Bounds from closed walks for the Hubbard model on a chain with four-rings, hexagons and four sites per cell at n = 1

Spin-½ electrons move on an infinite one-dimensional lattice with sites A, B, C and D in each cell. Each cell's bonds, with the far end's cell offset in brackets, are of four types:
  α: A–B, B–D(1)
  β: A–C, D–C(1)
  γ: A–D
  δ: B–B(1)
Coordination numbers are 3 for A and D, 4 for B, and 2 for C.

  H = −Σ_bonds t T_ij + Σ_sites U d_i,

with T_ij = Σ_σ (c†_iσ c_jσ + h.c.), n_i = n_i↑ + n_i↓ and d_i = n_i↑ n_i↓. Here t = 1 and U = 1. There is n = 1 electron per site, and e is the ground-state energy per site. What do closed walks prove about e and ⟨d⟩?

Bounds are rounded outwards (lower ones down, upper ones up). Gaps come from the printed bounds, as does the percentage after “at least”, which is rounded down.

The Langer–Mattis bound. The lattice is bipartite, so averaging over particle–hole conjugation makes every ⟨n_iσ⟩ = ½. Then b_iσ = (2n_i,−σ − 1)c_iσ has {b, b†} = 1 and ⟨{c, b†}⟩ = 0, so c and b obey Pauli's principle as two orbitals would. Since d = (c†b + b†c)/4 + n_σ/2, H is quadratic in them apart from U/4 per site, and a level ε of the hopping matrix gives the block [[ε, 0.125], [0.125, 0]] for each spin. Filling the negative levels gives
  e ≥ 0.25 − avg √(ε² + 0.0625),
where avg is the mean over that matrix's spectrum. The Fermi sea in a staggered magnetic field ±Δ has ⟨d_i⟩ = ¼ − m_i², m_i being its staggered shift of ⟨n_i↑⟩. With |U|m² ≥ 2Δm − Δ²/|U|,
  e ≤ 0.25 + Δ² − avg √(ε² + Δ²).

At wave number k the levels solve ε⁴ + (2 cos k)ε³ − 5ε² − (2 cos k)ε + 4 = 0. Let w count the walks of j steps to each site. Then Σw², averaged over the start, is M_2j = avg ε^2j.
  From A (and likewise D), by j:
    1: 1 on B, C, D. Σw² = 3.
    2: 3 on A; 2 on B(−1); 1 on D(−1), B(1), C(1), D(1). Σw² = 17.
    3: 7 on B; 6 on D; 4 on C; 3 on B(−2), A(−1), A(1); 1 on B(2), C(2), D(2). Σw² = 131.
    4: 19 on B(−1); 17 on A; 12 on B(1); 11 on D(1); 10 on D(−1); 9 on C(1); 3 on B(−3), A(−2), C(−1), A(2); 1 on B(3), C(3), D(3). Σw² = 1135.
    5: 59 on B; 45 on D; 35 on B(−2); 32 on A(−1), A(1); 27 on C; 17 on B(2); 16 on D(2); 14 on C(2); 9 on D(−2); 3 on B(−4), A(−3), C(−2), A(3); 1 on B(4), C(4), D(4). Σw² = 10369.
  From B, by j:
    1: 1 on B(−1), A, B(1), D(1). Σw² = 4.
    2: 4 on B; 2 on D, A(1); 1 on B(−2), A(−1), C, B(2), C(2), D(2). Σw² = 30.
    3: 8 on B(−1), B(1); 7 on A, D(1); 4 on C(1); 3 on D(−1), A(2); 1 on B(−3), A(−2), C(−1), B(3), C(3), D(3). Σw² = 266.
    4: 30 on B; 19 on D, A(1); 13 on B(−2), B(2); 12 on A(−1), D(2); 10 on C, C(2); 3 on D(−2), A(3); 1 on B(−4), A(−3), C(−2), B(4), C(4), D(4). Σw² = 2472.
    5: 74 on B(−1), B(1); 59 on A, D(1); 38 on C(1); 35 on D(−1), A(2); 18 on B(−3), B(3); 17 on A(−2), D(3); 15 on C(−1), C(3); 3 on D(−3), A(4); 1 on B(−5), A(−4), C(−3), B(5), C(5), D(5). Σw² = 23508.
  From C, by j:
    1: 1 on D(−1), A. Σw² = 2.
    2: 2 on C; 1 on B(−2), A(−1), B, D. Σw² = 8.
    3: 4 on B(−1), D(−1), A; 1 on B(−3), A(−2), C(−1), B(1), C(1), D(1). Σw² = 54.
    4: 10 on B(−2), B; 9 on A(−1), D; 8 on C; 3 on D(−2), A(1); 1 on B(−4), A(−3), C(−2), B(2), C(2), D(2). Σw² = 450.
    5: 38 on B(−1); 27 on D(−1), A; 15 on B(−3), B(1); 14 on A(−2), D(1); 12 on C(−1), C(1); 3 on D(−3), A(2); 1 on B(−5), A(−4), C(−3), B(3), C(3), D(3). Σw² = 4056.
    6: 94 on B(−2), B; 77 on A(−1), D; 54 on C; 41 on D(−2), A(1); 20 on B(−4), B(2); 19 on A(−3), D(2); 17 on C(−2), C(2); 3 on D(−4), A(3); 1 on B(−6), A(−5), C(−4), B(4), C(4), D(4). Σw² = 37932.
Carried on to j = 6, this gives M_2 = (2 × 3 + 4 + 2)/4 = 3, M_4 = (2 × 17 + 30 + 8)/4 = 18, M_6 = (2 × 131 + 266 + 54)/4 = 145.5, M_8 = (2 × 1135 + 2472 + 450)/4 = 1298, M_10 = 12075.5 and M_12 = 115015.5.

In x = ε², the square root has negative even derivatives and positive odd ones. So Gauss's quadrature overestimates its mean, and Radau's, with an extra node at x = 0, underestimates it.
  One Gauss node, at M_2: e ≥ 0.25 − √(3 + 0.0625) ≥ −1.5000.
  One Radau node, at M_4/M_2 = 6 with weight M_2²/M_4 = 0.5, and Δ = 0.28: 0.25 + 0.0784 − (0.5) × 0.28 − (0.5)√(6 + 0.0784) gives e ≤ −1.0443.
More nodes are zeros of the orthogonal polynomials P_(j+1) = εP_j − a_j P_(j−1), with a_j = 3, 3, 25/6, 7/6, 97/21, 2491/2037. Each sum is of weight × square root, and its bound is certified from unrounded values.
  Gauss, to M_6: 6x² − 61x + 75 = 0 at 1.43090 and 8.73577; 0.78520 × 1.22205 + 0.21480 × 2.96619 ≈ 1.59669, so e ≥ −1.3467.
  Radau, to M_8, Δ = 0.12: 6x² − 68x + 117 = 0 at 2.11545 and 9.21788; 0.17949 × 0.12000 + 0.64251 × 1.45940 + 0.17800 × 3.03847 ≈ 1.50007, so e ≤ −1.2356.
  Gauss, to M_10: 126x³ − 2010x² + 8374x − 7275 = 0 at 1.17649, 5.04165 and 9.73424; 0.68775 × 1.11310 + 0.18084 × 2.25924 + 0.13141 × 3.12997 ≈ 1.58540, so e ≥ −1.3354.
  Radau, to M_12, Δ = 0.04: 291x³ − 4998x² + 23373x − 23741 = 0 at 1.40148, 5.88938 and 9.88440; 0.05246 × 0.04000 + 0.67868 × 1.18452 + 0.15236 × 2.42713 + 0.11650 × 3.14420 ≈ 1.54211, so e ≤ −1.2905.
Walks of 16 steps give −1.3338 ≤ e ≤ −1.3049, and of 24 steps give −1.3335 ≤ e ≤ −1.3095, and of 32 steps give −1.3335 ≤ e ≤ −1.3097, in <0.1 s. By Radau's rule the lower formula is at most −1.3334.

Anderson's bound instead spreads one cell of H − μN over equivalent terms of an operator h on the sites B0 A1 B1 C1 D1 C2, numbered from 1, and takes its lowest level over all particle numbers. Sites are named by position, so B1 is site B of cell 1. The best weights, at μ = 0.5, round to
  h = −2(T_15 + T_23)/2 − 2(T_24 + T_56)/2 − T_25 − T_13 + 2(d_2 + d_5)/2 + (d_1 + d_3)/2 + (d_4 + d_6)/2 − (n_2 + n_5)/2 − 0.5(n_1 + n_3)/2 − 0.5(n_4 + n_6)/2.
With 0, 1, 2, … electrons the lowest levels are about 0.00, −2.64, −5.11, −6.13, −7.04, −7.70, −8.269, −7.70, −7.04, −6.13, −5.11, −2.64, 0.00. The proved minimum gives e ≥ [−8.2692 + 0.5 × 4]/4 = −1.5673.
Below, U varies, and the best bounds' gap is relative to |upper bound|.
U | Langer–Mattis | cluster | upper bound | gap
0.25 | −1.4989 | −1.7404 | −1.4969 | 0.13%
0.5 | −1.4408 | −1.6808 | −1.4346 | 0.43%
1 | −1.3335 | −1.5673 | −1.3097 | 1.8%
2 | −1.1513 | −1.3630 | −1.0598 | 8.6%
4 | −0.8892 | −1.0396 | −0.6558 | 36%
The cluster is better in no row. At large U the two formulas tend to −6/|U| and −3/|U|.

At U = 1, a matrix-product state of bond dimension 100 improves the upper bound to −1.3228, so at least 55% of the gap between the two 32-step bounds lies on the upper side. Thus −1.3335 ≤ e ≤ −1.3228. The lower bound comes from walks of 32 steps, by a separate certificate that is not shown. Since e is concave in U with slope ⟨d⟩, the chord to U = 2 gives ⟨d⟩ ≥ (−1.1513 + 1.3228)/1 ≥ 0.171, and that to U = 0.25 gives ⟨d⟩ ≤ (−1.3228 + 1.4989)/0.75 ≤ 0.235. Uncertified, the lower formula's slope is 0.203, and the best trial state has 0.223.